Local-energy lower bounds in the S sector of a bulk trion X⁻ with masses 4 : 1 : 3

Particles 1 and 2 are electrons from different bands, with masses 4 and 1, and 3 is a hole of mass 3. They move in a continuous medium with parabolic bands and 1/r potentials. With ħ = e²/ε = 1,
H = p₁²/8 + p₂²/2 + p₃²/6 − 1/r₁ − 1/r₂ + 1/r₁₂,
where r₁ and r₂ are measured from particle 3 and p₃ = −p₁ − p₂.
The S sector has L = 0 and even parity. Its continuum starts at E∞ = −6/7, the 1s energy of the exciton (1, 3), whose reduced mass is 12/7. Bound the bottom E₁ of its spectrum from below without knowing any higher level, with gaps relative to |E∞|.

Bounds are rounded outwards (lower ones down, upper ones up). Gaps come from the printed numbers, as does the final percentage, which is rounded up.

Barta's inequality. Take φ = exp(−S), which needn't be normalizable. Writing ψ = φf gives ⟨H⟩ = ∫ |φ|² Σᵢ|∇ᵢf|²/(2mᵢ) + ⟨Hφ/φ⟩, so E₁ is at least the infimum of the local energy Hφ/φ = V + Σᵢ(ΔᵢS − |∇ᵢS|²)/(2mᵢ). The poles of the potential V cancel if S's slope in each distance is exactly that pair's reduced mass times its attraction, here (12/7) × 1, 0.75 × 1 and −0.8 × 1. That gives S₀ = (12/7)r₁ + 0.75r₂ − 0.8r₁₂ and, with θᵢ the angle at particle i,
Hφ/φ = −457/280 + (12/35) cos θ₁ + 0.6 cos θ₂ − (3/7) cos θ₃.
This is least on a straight line, since a stationary triangle would need all three cosines' coefficients to share a strict sign. With particle 1, 2 or 3 in the middle it is −101/56, −649/280 or −73/280, so E₁ ≥ −649/280. Dropping the repulsion and p₃² gives −2.5, which is worse. From above, 126 Hylleraas terms reach only −0.85708525, so the bound is E₁ ≤ E∞ ≤ −0.85714285.

Cubic corrections. Take S = S₀ + P/(ℓ² + r₁² + r₂²) with ℓ = 2, where the cubic P leaves those slopes unchanged wherever two particles meet. Hφ/φ is concave in P, so the best P solves a convex problem. Its terms were dropped one at a time, always the one least missed on a sample of triangles. The table admits them in the reverse order, and gives the best bound so far:
term added | E₁ ≥ | gap/|E∞|
r₁₂² | −649/280 | 1.7
r₁(r₂² − r₁₂²) | −1.806 | 1.1
r₂(r₁² − r₁₂²) | −1.7 | 0.98
r₂³ | −1.584 | 0.85
r₁³ | −1.465 | 0.71
r₁₂³ | −1.427 | 0.66
[r₁r₂(r₁ + r₂ − r₁₂) + r₁₂(r₁² + r₂²)/2] | −1.204 | 0.40
r₁₂(r₁² − r₂²) | −1.187 | 0.38
r₁² | −1.157 | 0.35
r₂² | −1.148 | 0.34
With all the terms, ℓ = 0.4 gives −1.323, ℓ = 0.9 gives −1.216, ℓ = 4 gives −1.21 and ℓ = 10 gives −1.626.

Certificates. Clearing denominators turns Hφ/φ − E into a polynomial of degree 11, and its Bernstein coefficients are checked to be nonnegative on boxes of size and shape that cover all triangles, however large. With P's coefficients rounded, which can cost a little,
P = 0.65r₁₂² − 0.56r₁(r₂² − r₁₂²) proves E₁ ≥ −1.806;
P = 1.1r₁₂² − 0.22r₁³ − 0.33r₂³ − 0.2r₁(r₂² − r₁₂²) − 0.26r₂(r₁² − r₁₂²) proves E₁ ≥ −1.477;
P = 1.05r₁² + 1.17r₁₂² − 1.01r₁³ − 0.854r₂³ − 0.65r₁₂³ − 1.08r₁(r₂² − r₁₂²) − 0.862r₂(r₁² − r₁₂²) − 0.336r₁₂(r₁² − r₂²) + 1.05[r₁r₂(r₁ + r₂ − r₁₂) + r₁₂(r₁² + r₂²)/2] proves E₁ ≥ −1.165. On a few triangles, the local energy of S₀ compares as follows with that for the last P, whose three parts use the unrounded slopes:
r₁, r₂, r₁₂ | Hφ/φ for S₀ | S's three slopes | V | terms linear in S | quadratic term | Hφ/φ
0.7, 1.4, 0.7 | −1.80 | 1.72, 0.241, −0.152 | −0.71 | 1.55 | −1.08 | −0.24
0.7, 1.4, 1.4 | −1.13 | 1.71, 0.379, 0.0839 | −1.4286 | 1.6735 | −1.0487 | −0.8038
0.7, 3.5, 2.8 | −1.80 | 1.63, −0.106, 0.422 | −1.357 | 1.413 | −0.618 | −0.562
0.7, 3.5, 4.2 | −0.26 | 1.85, 0.195, 0.107 | −1.48 | 1.57 | −0.98 | −0.89
1.4, 0.7, 0.7 | −2.32 | 1.33, 0.625, −0.272 | −0.71429 | 1.21965 | −1.18214 | −0.67678
2.1, 2.8, 3.5 | −0.95 | 1.21, 0.182, 0.337 | −0.548 | 0.232 | −0.627 | −0.943
3.5, 1.4, 2.8 | −1.78 | 0.598, 0.753, 0.191 | −0.643 | 0.809 | −0.584 | −0.418
4.2, 5.6, 7 | −0.95 | 1.03, 0.196, 0.286 | −0.27 | 0.06 | −0.48 | −0.69

What holds the cubic bound down at ℓ = 2. The dual optimum (uncertified) is a distribution over the triangles where Hφ/φ is least. Each row merges nearby triangles and shows the heaviest:
weight | r₁, r₂, r₁₂
51% | 1.25, 2.38, 3.11
16% | infinitely large, as 1.00 : 1.00 : ≈ 0 (flat)
15% | ≈ 0, 2.09, 2.09 (flat)
11% | 0.593, 0.593, ≈ 0 (flat)
5% | infinitely large, as 1.00 : ≈ 0 : 1.00 (flat)
2% | 1.30, ≈ 0, 1.30 (flat)
< 1% | all others

Higher degrees. Take S = S₀ + P/(ℓ² + r₁² + r₂²)ⁿ, with P of degree 2n + 1 and ℓ from a coarse scan:
n | coefficients | ℓ | E₁ ≥ | gap/|E∞| | seconds
1 | 10 | 2 | −1.148 | 0.34 | 0.7
2 | 40 | 2 | −0.86088 | 0.0044 | 6
3 | 98 | 2 | −0.85715145 | 1.0e-5 | 80
At n = 3 the search stopped at its tolerance, 1e-5 of the energy.
So −0.85715145 ≤ E₁ ≤ −0.85714285. That doesn't decide whether electron 2 binds, but any binding is under 0.0011% of |E∞|.